Raising a lower bound for paired electrons, a few operators at a time: 6 electrons in 6 orbitals of the molecule C=C1SN1C

The molecule C₃H₅NS (SMILES C=C1SN1C, with its heavy atoms numbered from the left). Bond lengths in Å: C1–C2 1.31; C2–S 1.73; C1–H7 1.07. We keep 6 electrons in 6 localized RHF/6-31G* orbitals, and freeze the other 40. Filled in the mean field: 1 = σ(C1–H7), 2 = σ(C2–S), 3 = π(C1–C2). Empty: 4 = π*(C1–C2), 5 = σ*(C2–S), 6 = σ*(C1–H7).

We keep only the states in which every orbital is empty or holds a pair (seniority zero), so that each orbital is a pseudospin. Let b_p remove the pair from orbital p, and n_p = b_p†b_p. Operators on different orbitals commute, b_p b_p = 0 and b_p b_p† = 1 − n_p. Then H = Σ ε_p n_p + Σ_(p<q) [V_pq n_p n_q + K_pq (b_p†b_q + b_q†b_p)], where ε is the energy of a pair, V the repulsion of two pairs and K the exchange integral. It is defined by these rounded values, in millihartree, and any others are zero.
ε1 = −4506, ε2 = −4227, ε3 = −4102, ε4 = −3477, ε5 = −2901, ε6 = −2695
V12 = 926, V13 = 1494, V14 = 1486, V15 = 931, V16 = 2273, V23 = 1315, V24 = 1435, V25 = 1831, V26 = 910, V34 = 1595, V35 = 1370, V36 = 1491, V45 = 1498, V46 = 1484, V56 = 926
K12 = 1, K13 = 19, K14 = 23, K15 = 3, K16 = 156, K23 = 12, K24 = 16, K25 = 127, K26 = 2, K34 = 132, K35 = 11, K36 = 13, K45 = 19, K46 = 16, K56 = 2

E₀ is the lowest energy of this H for 3 pairs. Leaving out states can only raise the energy, so a lower bound for this H is not one for the whole active space. ⟨H⟩ is linear in the moments, the expectation values of normal-ordered products. As H is real, we can take the state to be real, so that a product and its adjoint have the same moment. Minimizing ⟨H⟩ over all values of the moments that meet a chosen set of necessary conditions is a semidefinite program, and gives a lower bound (the moment or sum-of-squares hierarchy, or bootstrap).

The conditions that we impose are:
- Products of occupations have the moments of some probability distribution over determinants with 3 pairs. Any other moment has the box bounds ±0.5.
- The square O†O has ⟨O†O⟩ ≥ 0 for every real combination O of the operators in a chosen basis, so that their moment matrix ⟨A†B⟩ is positive semidefinite. The basis can hold products of b, b† and n on up to two orbitals. The matrix has a block for each change in the number of pairs: b (with nb), b† (with nb†), b†b (with 1, n and nn), bb and b†b†. A moment enters the program when it first appears in H or in a condition, so a larger basis can bring new unknowns. So we test a candidate on the known part of its matrix, leaving out the operators whose products with it are new moments.

This H is small enough to diagonalize, so we do that first. To make a trial state, we take the main kets of the exact lowest state, and optimize and round their amplitudes. This trial state, which we don't normalize, gives an upper bound. Its kets list the orbitals that hold a pair.
ψ = 500|1 2 3⟩ − 87|1 2 4⟩ − 45|1 3 5⟩ − 43|2 3 6⟩ + 8|1 4 5⟩ + 7|2 4 6⟩ − 5|2 3 4⟩ − 4|1 3 4⟩ + 4|3 5 6⟩ − 2|1 2 6⟩
Its energy is U ≈ −9148.256, and its correlation energy, counted from its first ket, is 48. The orbitals hold 1.99, 1.98, 1.94, 0.06, 0.02 and 0.01 electrons. By the gap we mean U minus the lower bound, and by a gain or loss a rise or fall of the lower bound. We also use E₀ to judge our progress and decide when to stop.

We start with these operators in the basis:
Block b: b1, b2, b3, b4, b5, b6
The bound is then −9173.72.

At each step we look for single operators or small groups that would rule out the current minimizer, and shortlist them, mainly by cheap estimates that use ψ. We try each candidate by solving again, and keep the one that raises the bound most per operator. Those that we show or work through are picked afterwards: the winner, and a sample that favours large gains and violations. Choices are made before rounding, and ties or very near ties are broken arbitrarily. Gains, losses and computed bounds follow from the rounded gaps, so a very small gain or loss shows as zero. Moments, matrix entries, weights and other diagnostics are each rounded from unrounded values, so they can disagree in the last digits, or show as zero when small. Numbers are computed in floating point unless they are called proved. Proved bounds are rounded outwards, and the windows between them come from the printed numbers, as do percentages. By the minimizer we mean the optimal moments, taken near their analytic centre if they aren't unique.

In tables, O combines the new operators, and perhaps some already in the basis, so that its square has a negative average at the minimizer.

Steps 1 to 4, showing only what we keep:
step | gap | add | O | ⟨O†O⟩ | in ψ | gain
1 | 25.46 | n1b3 | b3 − 0.9 n1b3 + 0.4 b1 | −0.23 | 0.18 | 11.73
2 | 13.73 | n2b3 | b3 − 0.9 n2b3 + 0.4 b2 | −0.23 | 0.18 | 8.02
3 | 5.71 | n6b3 | b3 − n1b3 − 0.8 b6 − 0.8 n6b3 | −0.0078 | 0.0053 | 2.13
4 | 3.58 | n2b5 | b5 − 0.6 n2b5 + 0.1 b2 | −0.0084 | 0.00010 | 0.88

The dual solution is a certificate: it writes ⟨H⟩ as the bound plus nonnegative terms, such as weighted squares. A term's slack is its value in ψ, so the slacks add up to the gap and show where the bound, or ψ, falls short. In a tight certificate, an operator's square can therefore have a large weight only if the operator nearly annihilates ψ. A certificate's split into squares isn't unique, so squares that we quote in different places can come from different splits. If a square averages to −v at the minimizer, forcing it up to zero should raise the bound by about kv²/2, where k is its stiffness. A new operator often gains more than that, since it allows other squares too. One extra solve gives the stiffness of every square: 1/k = gᵀ(∇²Φ)⁻¹g, where g is the gradient of that average with respect to the independent moments, and Φ = −μ Σ log det is the interior-point solver's barrier, summed over the blocks and scalar inequalities, at the central path's point with μ = gap/200. These estimates can be a poor guide, so we leave them out at steps where box bounds account for much of the gap, and out of a step's table, or its set of worked examples, if that has an estimate far above the gap.

Step 5. The gap is 2.697. We try 25 candidates, and show 9.
(a) The minimizer has ⟨b2†b3⟩ = −0.09 (0.00 in ψ; coefficient 24 in ⟨H⟩, counting every term with this moment), ⟨n2⟩ = 0.99, ⟨n3⟩ = 0.97 and ⟨n2n3⟩ = 0.962. For O = b3 − n2b3 + 0.9 b2 − 0.9 n3b2,
⟨O†O⟩ = ⟨n3⟩ + 1.81⟨n2n3⟩ + 0.81⟨n2⟩ − 3.62⟨n2n3⟩ + 1.8⟨b2†b3⟩ = 0.970 + 1.741 + 0.802 − 3.482 − 0.162 = −0.131, against 0.034 in ψ.
Adding n3b2 would bring in 4 new moments, and give the enlarged matrix the lowest eigenvalue −0.046, whose eigenvector's square has stiffness 1700, which suggests a gain of 1.8. It gains 1.275.
(b) For O = n3b2† + 0.9 b3†,
⟨O†O⟩ = [⟨n3⟩ − ⟨n2n3⟩] + 0.81[1 − ⟨n3⟩] + 1.8⟨b2†b3⟩ = 0.008 + 0.024 − 0.162 = −0.130, against 0.034 in ψ.
Adding b3† and n3b2† would give eigenvalue −0.075 and stiffness 2000, so we expect 5.6, except that a gain can't exceed the gap. They gain 1.197.
(c) For O = n3b2† + 0.9 n2b3†,
⟨O†O⟩ = [⟨n3⟩ − ⟨n2n3⟩] + 0.81[⟨n2⟩ − ⟨n2n3⟩] + 1.8⟨b2†b3⟩ = 0.008 + 0.023 − 0.162 = −0.131, against 0.034 in ψ.
Adding n2b3† and n3b2† would give eigenvalue −0.075 and stiffness 2100, so we expect 5.9, except that a gain can't exceed the gap. They gain 1.210.
Gains from other candidates: n2, b2†b3 and n2n3 → 1.210; n1b2 → 0.081; n2b1 → 0.086; b2† and n2b3† → 1.058; n1b2† and n2b1† → 0.101; b2†b3† and b2†b5† → 1.217.
We keep n3b2. To see why n3b2 and b2 go together, note that n3b2|1 2 3⟩ = b2|1 2 3⟩. So this ket of ψ is annihilated by n3b2 − b2. Its square averages to 0.029 in ψ, against 1.0 for n3b2 alone. The new certificate has n3b2 in the square of n2b5 − 0.96 n2b3 + 0.76 n1b3 + 0.33 b2 − 0.33 n3b2 + …, with weight 27.

Step 6. The gap is 1.422. We try 24 candidates, and show 9.
Terms with most slack, taking at most one from each block: the square of b3 − 0.85 n1b3 − 0.82 n6b3 + 0.78 b4 + … with weight 588 has 0.79.
(a) The minimizer has ⟨n3b1†b2⟩ = −0.46 (0.00 in ψ; coefficient 0 in ⟨H⟩), ⟨n3⟩ = 0.97, ⟨n1n3⟩ = 0.96 and ⟨n2n3⟩ = 0.96. For O = b1†b3 + b2†b3,
⟨O†O⟩ = [⟨n3⟩ − ⟨n1n3⟩] + [⟨n3⟩ − ⟨n2n3⟩] + 2⟨n3b1†b2⟩ = 0.01 + 0.01 − 0.92 = −0.90, against 0.015 in ψ.
Adding b1†b3 and b2†b3 would give eigenvalue −0.46 and stiffness 1.8, so we expect 0.19. They gain 0.094.
(b) The minimizer has ⟨b1†b2⟩ = −0.5 (0.00 in ψ; coefficient 2 in ⟨H⟩), ⟨n1⟩ = 1.00, ⟨n2⟩ = 0.99 and ⟨n1n2⟩ = 0.99. For O = n1b2† + n2b1†,
⟨O†O⟩ = [⟨n1⟩ − ⟨n1n2⟩] + [⟨n2⟩ − ⟨n1n2⟩] + 2⟨b1†b2⟩ = 0.01 + 0.00 − 1.00 = −0.99, against 0.02 in ψ.
Adding n1b2† and n2b1† would give eigenvalue −0.49 and stiffness 1.8, so we expect 0.22. They gain 0.105.
(c) The minimizer has ⟨b1†b2⟩ = −0.5 (0.00 in ψ; coefficient 2 in ⟨H⟩), ⟨n1⟩ = 0.997, ⟨n2⟩ = 0.992, ⟨n1n3⟩ = 0.9628, ⟨n2n3⟩ = 0.9622 and ⟨n3b1†b2⟩ = −0.458. For O = b2 − n3b2 + 0.9 b1 − 0.9 n3b1,
⟨O†O⟩ = ⟨n2⟩ + ⟨n2n3⟩ + 0.81⟨n1⟩ + 0.81⟨n1n3⟩ − 2⟨n2n3⟩ + 1.8⟨b1†b2⟩ − 1.8⟨n3b1†b2⟩ − 1.62⟨n1n3⟩ = 3.5416 (diagonal) − 3.5597 (cross terms) = −0.0181, against 0.053 in ψ.
Adding n3b1 would bring in 4 new moments, and give eigenvalue −0.0079 and stiffness 44, so we expect 0.001. It gains 0.161.
Gains from other candidates: n1b2 → 0.090; n1b6 → 0.027; n2b1 → 0.079; b1†, n1b2† and n2b1† → 0.105; b2† and n2b1† → 0.105; b1†b2† and b2†b5† → 0.099.
We keep n3b1.

Step 7. The gap is 1.261. We try 23 candidates, and show 9.
(a) The minimizer has ⟨b1†b2⟩ = −0.5 (0.00 in ψ; coefficient 2 in ⟨H⟩), ⟨n1⟩ = 1.00, ⟨n2⟩ = 0.99 and ⟨n1n2⟩ = 0.99. For O = n1b2† + n2b1†,
⟨O†O⟩ = [⟨n1⟩ − ⟨n1n2⟩] + [⟨n2⟩ − ⟨n1n2⟩] + 2⟨b1†b2⟩ = 0.01 + 0.00 − 1.00 = −0.99, against 0.02 in ψ.
Adding n1b2† and n2b1† would give eigenvalue −0.49 and stiffness 7.7, so we expect 0.92. They gain 0.157.
(b) The minimizer has ⟨n3b1†b2⟩ = −0.5 (0.00 in ψ; coefficient 0 in ⟨H⟩), ⟨n3⟩ = 0.97, ⟨n1n3⟩ = 0.96 and ⟨n2n3⟩ = 0.96. For O = b1†b3 + b2†b3,
⟨O†O⟩ = [⟨n3⟩ − ⟨n1n3⟩] + [⟨n3⟩ − ⟨n2n3⟩] + 2⟨n3b1†b2⟩ = 0.01 + 0.01 − 1.00 = −0.98, against 0.02 in ψ.
Adding b1†b3 and b2†b3 would give eigenvalue −0.50 and stiffness 7.6, so we expect 1.0. They gain 0.154.
(c) The minimizer has ⟨b1†b5⟩ = 0.044 (0.00 in ψ; coefficient 6 in ⟨H⟩), ⟨n1⟩ = 0.997, ⟨n2⟩ = 0.992, ⟨n5⟩ = 0.008, ⟨n1n2⟩ = 0.989, ⟨n2n5⟩ = 0.000 and ⟨n2b1†b5⟩ = −0.001. For O = b1†b2† − b2†b5†,
⟨O†O⟩ = [1 − ⟨n1⟩ − ⟨n2⟩ + ⟨n1n2⟩] + [1 − ⟨n2⟩ − ⟨n5⟩ + ⟨n2n5⟩] − 2[⟨b1†b5⟩ − ⟨n2b1†b5⟩] = 0.000 + 0.000 − 0.090 = −0.090, against 0.0001 in ψ.
Adding b1†b2† and b2†b5† would give eigenvalue −0.046 and stiffness 700, so we expect 0.74. They gain 0.151.
Gains from other candidates: n1b2 → 0.141; n1b6 → 0.025; n2b1 → 0.131; n3b4 → 0.188; n4b2 → 0.010; b1† and b2† → 0.157.
We keep n3b4.

Step 8. The gap is 1.073. We try 23 candidates, and show 9.
(a) The minimizer has ⟨n3b1†b2⟩ = −0.5 (0.00 in ψ; coefficient 0 in ⟨H⟩), ⟨n2⟩ = 0.99, ⟨n1n2⟩ = 0.99 and ⟨n1n3⟩ = 0.96. For O = b2 − 0.9 n1b2 + 0.5 n3b1,
⟨O†O⟩ = ⟨n2⟩ + 0.81⟨n1n2⟩ + 0.25⟨n1n3⟩ − 1.8⟨n1n2⟩ + ⟨n3b1†b2⟩ = 0.99 + 0.80 + 0.24 − 1.78 − 0.50 = −0.25, against 0.26 in ψ.
Adding n1b2 would bring in 5 new moments. It gains 0.318.
(b) The minimizer has ⟨b1†b2⟩ = −0.5 (0.00 in ψ; coefficient 2 in ⟨H⟩), ⟨n1⟩ = 1.00, ⟨n3⟩ = 0.97, ⟨n2n3⟩ = 0.96 and ⟨n1n2n3⟩ = 0.96. For O = n1b2† + 0.7 n2b1† + 0.7 n3b1†,
⟨O†O⟩ = [⟨n1⟩ − ⟨n1n2⟩] + 0.49[⟨n2⟩ − ⟨n1n2⟩] + 0.49[⟨n3⟩ − ⟨n1n3⟩] + 1.4⟨b1†b2⟩ + 1.4⟨n3b1†b2⟩ + 0.98[⟨n2n3⟩ − ⟨n1n2n3⟩] = 0.01 + 0.00 + 0.00 − 0.70 − 0.70 + 0.00 = −1.39, against 0.02 in ψ.
Adding n1b2†, n2b1† and n3b1† gains 0.353.
(c) The minimizer has ⟨b1†b5⟩ = 0.04 (0.00 in ψ; coefficient 6 in ⟨H⟩). For A = b1†b2† and B = b2†b5†,
⟨A†A⟩ = 1 − ⟨n1⟩ − ⟨n2⟩ + ⟨n1n2⟩ = 0
⟨A†B⟩ = ⟨b1†b5⟩ − ⟨n2b1†b5⟩ = 0.046, ⟨B†B⟩ = 1 − ⟨n2⟩ − ⟨n5⟩ + ⟨n2n5⟩ = 0
So O = A − B has ⟨O†O⟩ = −0.092, against 0.0001 in ψ.
Adding b1†b2† and b2†b5† gains 0.330.
Gains from other candidates: b1†b3 and b2†b3 → 0.353; n2b1 → 0.296; b1† and n3b2† → 0.353; n1b2† and n3b1† → 0.352; n2b1† and n3b2† → 0.353; n3b1† and n3b2† → 0.353.
We keep n1b2. Note that n1b2|1 2 3⟩ = b2|1 2 3⟩. So this ket of ψ is annihilated by n1b2 − b2. Its square averages to 0.007 in ψ, against 1.0 for n1b2 alone. The new certificate has n1b2 in the square of n2b5 − 0.95 n1b2 + 0.93 b2 + 0.06 n2b3 + …, with weight 6.3.

Step 9. The gap is 0.755. We try 22 candidates, and show 9.
Terms with most slack: the square of b6 + 0.99 b3 + 0.85 n2b5 + 0.82 b4 + … with weight 48 has 0.31.
The off-diagonal moments that lower the minimizer's energy most, relative to ψ, are ⟨b2†b5⟩ = −0.0912 (−0.0893 in ψ; coefficient 254 in ⟨H⟩), ⟨b1†b6⟩ = −0.0865 (−0.0852 in ψ; coefficient 312 in ⟨H⟩), ⟨b1†b3⟩ = −0.006 (0.002 in ψ; coefficient 38 in ⟨H⟩) and ⟨b2†b3⟩ = −0.011 (0.001 in ψ; coefficient 24 in ⟨H⟩).
add | lowest eigenvector of the enlarged matrix | eigenvalue −v | eigenvector's square in ψ | k | kv²/2 | gain
b1†b3, b2†b3 | 0.7 b1†b3 + 0.7 b2†b3 | −0.057 | 0.0076 | 47 | 0.076 | 0.036
b1†b6, b2†b1, n3 | 0.9 b1†b6 + 0.4 b2†b1 + 0.1 n3 | −0.0062 | 0.0025 | 11000 | 0.21 | 0.067
n1b6 | 0.8 b6 − 0.5 n1b6 + 0.07 b1 + 0.03 n6b3 + … | −0.0024 | 0.00002 | 9400 | 0.027 | 0.017
n2b1 | 0.6 n1b2 + 0.6 n2b1 − 0.4 b2 − 0.4 b1 + … | −0.036 | 0.0089 | 94 | 0.061 | 0.035
n2b6 | 0.5 b6 + 0.5 n1b2 − 0.5 b2 − 0.4 n2b6 + … | −0.00079 | 0.0022 | 16000 | 0.005 | 0.008
n5b3 | 0.6 b5 + 0.5 n2b3 + 0.4 n5b3 − 0.3 b3 + … | −0.00053 | 0.00024 | 640000 | 0.090 | 0.103
n1b3†, n3b2†, n3b5† | n3b2† + 0.3 n1b3† + 0.09 n3b5† | −0.0071 | 0.0031 | 36000 | 0.91 | 0.204
n2b3†, n3b2†, n3b5† | 0.9 n3b2† + 0.3 n2b3† + 0.09 n3b5† | −0.0075 | 0.0036 | 40000 | 1.1 | 0.244
b1b3, b1b6, b3b6 | 0.9 b3b6 + 0.4 b1b6 + 0.08 b1b3 | −0.0055 | <0.00001 | 12000 | 0.18 | 0.136
We keep n5b3.

Step 10. The gap is 0.652. We try 20 candidates, and show 8.
add | eigenvector | −v | in ψ | k | kv²/2 | gain
1, b1†b6 | b1†b6 + 0.09 | −0.0076 | 0.00006 | 11000 | 0.32 | 0.099
n1, b1†b6 | b1†b6 + 0.09 n1 | −0.0076 | 0.00001 | 11000 | 0.32 | 0.100
n1b6 | 0.8 b6 − 0.5 n1b6 + 0.07 b1 + … | −0.0047 | <0.00001 | 29000 | 0.32 | 0.101
n2b1 | 0.6 n1b2 + 0.5 n2b1 − 0.5 b2 − 0.4 b1 + … | −0.0081 | 0.0058 | 120 | 0.004 | 0.009
n3b5 | 0.8 n3b5 + 0.5 b5 + 0.07 n3b2 + 0.05 b2 + … | −0.012 | <0.0001 | 4000 | 0.29 | 0.098
n3b6 | 0.8 n3b6 + 0.5 b6 + 0.07 n3b1 + 0.05 b1 + … | −0.012 | <0.0001 | 4400 | 0.32 | 0.099
b6†, n6b1† | n6b1† + 0.09 b6† | −0.0076 | 0.00001 | 11000 | 0.32 | 0.100
n1b6†, n6b1† | n6b1† + 0.09 n1b6† | −0.0076 | 0.00001 | 11000 | 0.32 | 0.100
We keep n1b6.

Step 11. The gap is 0.551. We try 23 candidates, and show 6.
Terms with most slack: the square of b6 − 0.88 n1b6 + 0.49 b3 + 0.44 b4 + … with weight 607 has 0.19.
Off the diagonal, the energy is lowered most by ⟨b1†b3⟩ = −0.009 (0.002 in ψ; coefficient 38 in ⟨H⟩), ⟨b2†b3⟩ = −0.008 (0.001 in ψ; coefficient 24 in ⟨H⟩), ⟨b1†b2⟩ = −0.09 (0.00 in ψ; coefficient 2 in ⟨H⟩) and ⟨b1†b6⟩ = −0.0857 (−0.0852 in ψ; coefficient 312 in ⟨H⟩).
add | eigenvector | −v | in ψ | k | kv²/2 | gain
b1†b3, b2†b3 | 0.7 b1†b3 + 0.7 b2†b3 | −0.078 | 0.0076 | 130 | 0.40 | 0.053
n2b6 | 0.7 b6 − 0.5 n2b6 + 0.4 n1b2 − 0.4 b2 + … | −0.0026 | 0.0015 | 46000 | 0.16 | 0.051
n6b1 | 0.8 n6b1 + 0.4 n6b3 + 0.2 b3 − 0.2 n1b3 + … | −0.0059 | 0.0040 | 2700 | 0.047 | 0.099
n1b2†, n2b1† | 0.7 n2b1† + 0.7 n1b2† | −0.078 | 0.0078 | 120 | 0.37 | 0.054
n2b1†, n3b2† | 0.7 n2b1† + 0.7 n3b2† | −0.078 | 0.0077 | 130 | 0.40 | 0.053
n3b1†, n3b2† | 0.7 n3b1† + 0.7 n3b2† | −0.078 | 0.0076 | 130 | 0.40 | 0.053
We keep n6b1.

Step 12. The gap is 0.452. We try 22 candidates, and show 8.
(a) The minimizer has ⟨b1†b2⟩ = −0.086 (0.00 in ψ; coefficient 2 in ⟨H⟩), ⟨n1⟩ = 0.99, ⟨n2⟩ = 0.99, ⟨n6⟩ = 0.007, ⟨n1n6⟩ = 0.00, ⟨n2n6⟩ = 0.01 and ⟨n6b1†b2⟩ = 0. For O = b1†b6† + b2†b6†,
⟨O†O⟩ = [1 − ⟨n1⟩ − ⟨n6⟩ + ⟨n1n6⟩] + [1 − ⟨n2⟩ − ⟨n6⟩ + ⟨n2n6⟩] + 2[⟨b1†b2⟩ − ⟨n6b1†b2⟩] = 0.003 + 0.013 − 0.172 = −0.156, against 0.008 in ψ.
Adding b1†b6† and b2†b6† would give eigenvalue −0.082 and stiffness 130, so we expect 0.44. They gain 0.058.
(b) The minimizer has ⟨n3b1†b2⟩ = −0.09 (0.00 in ψ; coefficient 0 in ⟨H⟩), ⟨n3⟩ = 0.97, ⟨n1n3⟩ = 0.96 and ⟨n2n3⟩ = 0.96. For O = b1†b3 + b2†b3,
⟨O†O⟩ = [⟨n3⟩ − ⟨n1n3⟩] + [⟨n3⟩ − ⟨n2n3⟩] + 2⟨n3b1†b2⟩ = 0.010 + 0.010 − 0.180 = −0.160, against 0.015 in ψ.
Adding b1†b3 and b2†b3 would give eigenvalue −0.077 and stiffness 150, so we expect 0.44. They gain 0.053.
(c) The minimizer has ⟨n1n2⟩ = 0.984. For O = b1 + b2 − n1b2 − n2b1,
⟨O†O⟩ = ⟨n1⟩ + ⟨n2⟩ + 2⟨n1n2⟩ + 2⟨b1†b2⟩ − 4⟨n1n2⟩ = 0.990 + 0.990 + 1.968 − 0.172 − 3.936 = −0.160, against 0.016 in ψ.
Adding n2b1 would bring in 4 new moments, and give eigenvalue −0.051 and stiffness 320, so we expect 0.42. It gains 0.055.
Gains from other candidates: n2b6 → 0.050; n5b2 → 0.047; n6b2 → 0.052; n2b1† and n3b2† → 0.053; n3b1† and n3b2† → 0.053.
We keep n2b1. The new certificate has n2b1 in the square of n1b6 + 0.89 n2b5 + 0.19 b5 − 0.03 n2b1 + …, with weight 257.

Step 13. The gap is 0.397. We try 20 candidates.
Terms with most slack: the square of n1b6 + 0.61 n3b4 − 0.58 b3 − 0.49 b4 + … with weight 842 has 0.15.
Off the diagonal, the energy is lowered most by ⟨b1†b4⟩ = −0.014 (−0.010 in ψ; coefficient 46 in ⟨H⟩), ⟨b2†b3⟩ = −0.008 (0.001 in ψ; coefficient 24 in ⟨H⟩), ⟨b1†b3⟩ = −0.003 (0.002 in ψ; coefficient 38 in ⟨H⟩) and ⟨b2†b5⟩ = −0.0900 (−0.0893 in ψ; coefficient 254 in ⟨H⟩).
As a check, we then solve for each operator not yet in block b, with these gains: n1b4 → 0.001; n1b5 → 0.000; n2b4 → 0.004; n2b6 → 0.002; n3b5 → 0.005; n3b6 → 0.001; n4b1 → 0.005; n4b2 → 0.002; n4b3 → 0.006; n4b5 → 0.000; n4b6 → 0.000; n5b1 → 0.005; n5b2 → 0.046; n5b4 → 0.003; n5b6 → 0.001; n6b2 → 0.005; n6b4 → 0.000; n6b5 → 0.000.
The best of these is also the best of our candidates. We keep n5b2.

Step 14. The gap is 0.351. We try 20 candidates, and show 9.
(a) The minimizer has ⟨b1†b3⟩ = −0.003 (0.002 in ψ; coefficient 38 in ⟨H⟩). For A = b1†b6†, B = b3†b6† and C = b4†b6†,
⟨A†A⟩ = 1 − ⟨n1⟩ − ⟨n6⟩ + ⟨n1n6⟩ = 0.000
⟨A†B⟩ = ⟨b1†b3⟩ − ⟨n6b1†b3⟩ = −0.0023, ⟨B†B⟩ = 1 − ⟨n3⟩ − ⟨n6⟩ + ⟨n3n6⟩ = 0.029
⟨A†C⟩ = ⟨b1†b4⟩ − ⟨n6b1†b4⟩ = −0.015, ⟨B†C⟩ = ⟨b3†b4⟩ − ⟨n6b3†b4⟩ = −0.167, ⟨C†C⟩ = 1 − ⟨n4⟩ − ⟨n6⟩ + ⟨n4n6⟩ = 0.96
So O = A + B + 0.2C has ⟨O†O⟩ = −0.010, against 0.0002 in ψ.
Adding b1†b6†, b3†b6† and b4†b6† would give eigenvalue −0.0046 and stiffness 14000, so we expect 0.15. They gain 0.134.
(b) The minimizer has ⟨n3b1†b2⟩ = −0.012 (0.000 in ψ; coefficient 0 in ⟨H⟩). For A = b1†b3† and B = b2†b3†,
⟨A†A⟩ = 1 − ⟨n1⟩ − ⟨n3⟩ + ⟨n1n3⟩ = 0
⟨A†B⟩ = ⟨b1†b2⟩ − ⟨n3b1†b2⟩ = 0.0047, ⟨B†B⟩ = 1 − ⟨n2⟩ − ⟨n3⟩ + ⟨n2n3⟩ = 0.000
So O = A − B has ⟨O†O⟩ = −0.0094, against 0.00043 in ψ.
Adding b1†b3† and b2†b3† would give eigenvalue −0.0047 and stiffness 94, so we expect 0.001. They gain 0.001. The new minimizer satisfies this square mainly by moving ⟨n3b1†b2⟩ from −0.0119 to −0.0079.
Gains from other candidates: n1, b1†b6 and b3†b6 → 0.029; n5b1 → 0.005; n5b4 → 0.002; n6b2 → 0.006; b2†, n3b1† and n2b5† → 0.005; b1b3, b1b6 and b3b6 → 0.028; b2b3, b2b5 and b3b5 → 0.021.
We keep b1†b6†, b3†b6† and b4†b6†.

Step 15. The gap is 0.217. We try 24 candidates, and show 8.
Slack in each block or other part of the certificate, leaving out any that rounds to zero: determinants 0.004, b 0.212, b†b† 0.001.
Terms with most slack: the square of n2b5 + 0.76 n3b4 − 0.58 b4 + 0.56 n1b6 + … with weight 409 has 0.09.
(a) The minimizer has ⟨b1†b2⟩ = −0.007 (0.000 in ψ; coefficient 2 in ⟨H⟩). For A = b1†b6† and B = b2†b6†,
⟨A†A⟩ = 1 − ⟨n1⟩ − ⟨n6⟩ + ⟨n1n6⟩ = 0.0001
⟨A†B⟩ = ⟨b1†b2⟩ − ⟨n6b1†b2⟩ = −0.0071, ⟨B†B⟩ = 1 − ⟨n2⟩ − ⟨n6⟩ + ⟨n2n6⟩ = 0.008
So O = A + 0.6B has ⟨O†O⟩ = −0.0055, against 0.0031 in ψ.
Adding b2†b6† would bring in the new moment ⟨n6b2†b4⟩, and give eigenvalue −0.0040 and stiffness 680, so we expect 0.005. It gains 0.004. The new minimizer satisfies this square mainly by moving ⟨b1†b2⟩ from −0.0071 to −0.0004.
(b) The minimizer has ⟨b2†b3⟩ = −0.0021 (0.0013 in ψ; coefficient 24 in ⟨H⟩). For A = b2†b5†, B = b3†b5† and C = b4†b5†,
⟨A†A⟩ = 1 − ⟨n2⟩ − ⟨n5⟩ + ⟨n2n5⟩ = 0.0001
⟨A†B⟩ = ⟨b2†b3⟩ − ⟨n5b2†b3⟩ = −0.0014, ⟨B†B⟩ = 1 − ⟨n3⟩ − ⟨n5⟩ + ⟨n3n5⟩ = 0.0292
⟨A†C⟩ = ⟨b2†b4⟩ − ⟨n5b2†b4⟩ = −0.010, ⟨B†C⟩ = ⟨b3†b4⟩ − ⟨n5b3†b4⟩ = −0.167, ⟨C†C⟩ = 1 − ⟨n4⟩ − ⟨n5⟩ + ⟨n4n5⟩ = 0.96
So O = A + 0.9B + 0.17C has ⟨O†O⟩ = −0.0055, against 0.00004 in ψ.
Adding b2†b5†, b3†b5† and b4†b5† would bring in 9 new moments, and give eigenvalue −0.0030 and stiffness 22000, so we expect 0.10. They gain 0.079, though none of them helps alone.
Gains from other candidates: n1b4 → 0.015; n4b1 → 0.020; n5b1 → 0.006; b1b3, b1b6 and b3b6 → 0.028; b1†b3† and b2†b3† → 0.001; b1†b3† and b3†b4† → 0.014.
We keep b2†b5†, b3†b5† and b4†b5†.

With 19 operators added, the bound is −9148.394 and the gap is 0.138. We stop here, because little is left to gain in this way.

Gains from completing one block: b†b → 0.077; b → 0.027; b† → 0.077; bb → 0.058; b†b† → 0.016.
Putting every allowed operator into the basis would leave a gap of 0.061.

To see which of the first 14 choices still matter, we take each out of the final basis in turn:
operators | gain when added | loss if removed now
n1b3 | 11.73 | 0.000
n2b3 | 8.02 | 0.000
n6b3 | 2.13 | 0.148
n2b5 | 0.88 | 1.995
n3b2 | 1.275 | 0.000
n3b1 | 0.161 | 0.000
n3b4 | 0.188 | 0.006
n1b2 | 0.318 | 0.087
n5b3 | 0.103 | 0.062
n1b6 | 0.101 | 0.218
n6b1 | 0.099 | 0.258
n2b1 | 0.055 | 0.082
n5b2 | 0.046 | 0.126
b1†b6†, b3†b6†, b4†b6† | 0.134 | 0.159

For a proof in whole numbers, we take the conditions that we chose, and leave out operators or split blocks wherever that loses little. We then search for whole numbers near their sum-of-squares certificate for 20⟨H⟩, by lattice reduction and simulated annealing. Each Gram matrix Z below is given by its lower triangle. It is positive semidefinite, since in Gaussian elimination every pivot is positive, and so Σ Z_AB ⟨A†B⟩ ≥ 0.

b6: 36042
b5: 40 27909
b4: 320 380 15010
n2b5: 0 −7627 0 8230
n1b6: −5884 0 0 0 6658
n3b4: 0 0 −4515 0 0 4657
n6b1: −3218 0 299 0 507 0 4411
n5b2: 0 −1814 200 752 0 0 0 2476
b3: 260 220 2603 0 0 −784 39 23 454
b1: 3120 60 161 −28 −510 0 −274 0 46 291
b2: 40 2540 120 −716 0 0 0 −163 35 20 252
n6b3: −415 0 17 0 −10 73 330 0 0 −35 0 40
n5b3: 0 −36 20 73 0 0 0 185 4 0 −3 0 21
n1b2: −3 0 0 20 3 0 0 0 0 −11 −20 0 0 20
n2b1: 0 7 0 21 −6 0 0 −9 0 −19 −10 0 0 11 19
Pivots: 36042, 27909, 15002, 6145, 5697, 3298, 4114, 2343, 0.09, 19, 14, 9.1, 1.5, 0.04, 0.02

b1†b6†: 22310
b3†b6†: 334 86
b4†b6†: 299 17 6
Pivots: 22310, 81, 0.06

b2†b5†: 20894
b3†b5†: 205 108
b4†b5†: 200 20 5
Pivots: 20894, 106, 0.02

Subtract the averages of all these from 20⟨H⟩. For example, these coefficients of 20⟨H⟩ split as follows:
⟨b1†b4⟩: 920 = 322 (b) + 598 (b†b†)
⟨b1†b6⟩: 6240 = 6240 (b)
⟨b2†b4⟩: 640 = 240 (b) + 400 (b†b†)
⟨b2†b5⟩: 5080 = 5080 (b)
⟨b3†b4⟩: 5280 = 5206 (b) + 74 (b†b†)
⟨b3†b6⟩: 520 = 520 (b)
The part of the remainder that has only occupations is −43409 − 68101⟨n1⟩ − 63898⟨n2⟩ − 82300⟨n3⟩ − 84539⟨n4⟩ − 64922⟨n5⟩ − 67540⟨n6⟩ + 18559⟨n1n2⟩ + 29880⟨n1n3⟩ + 29720⟨n1n4⟩ + 18620⟨n1n5⟩ + 24397⟨n1n6⟩ + 26300⟨n2n3⟩ + 28700⟨n2n4⟩ + 20600⟨n2n5⟩ + 18200⟨n2n6⟩ + 36273⟨n3n4⟩ + 27263⟨n3n5⟩ + 29694⟨n3n6⟩ + 29955⟨n4n5⟩ + 29674⟨n4n6⟩ + 18520⟨n5n6⟩.
Its lowest values on determinants are −182969 on n1n2n3, −182969 on n1n3n5, −182968 on n1n2n4, −182953 on n2n3n6, −182873 on n2n3n4 and −182812 on n2n4n6.
Every other moment cancels.
So E₀ ≥ −182969/20. The computed bound was −9148.394, so this shorter proof gives up 0.056.

With the trial state, we have proved −9148.450 ≤ E₀ ≤ −9148.256, a window of 0.194, or 0.40% of ψ's correlation energy. Our earlier diagonalization gave E₀ ≈ −9148.317, so the lower bound is off by 0.133 and the upper by 0.061.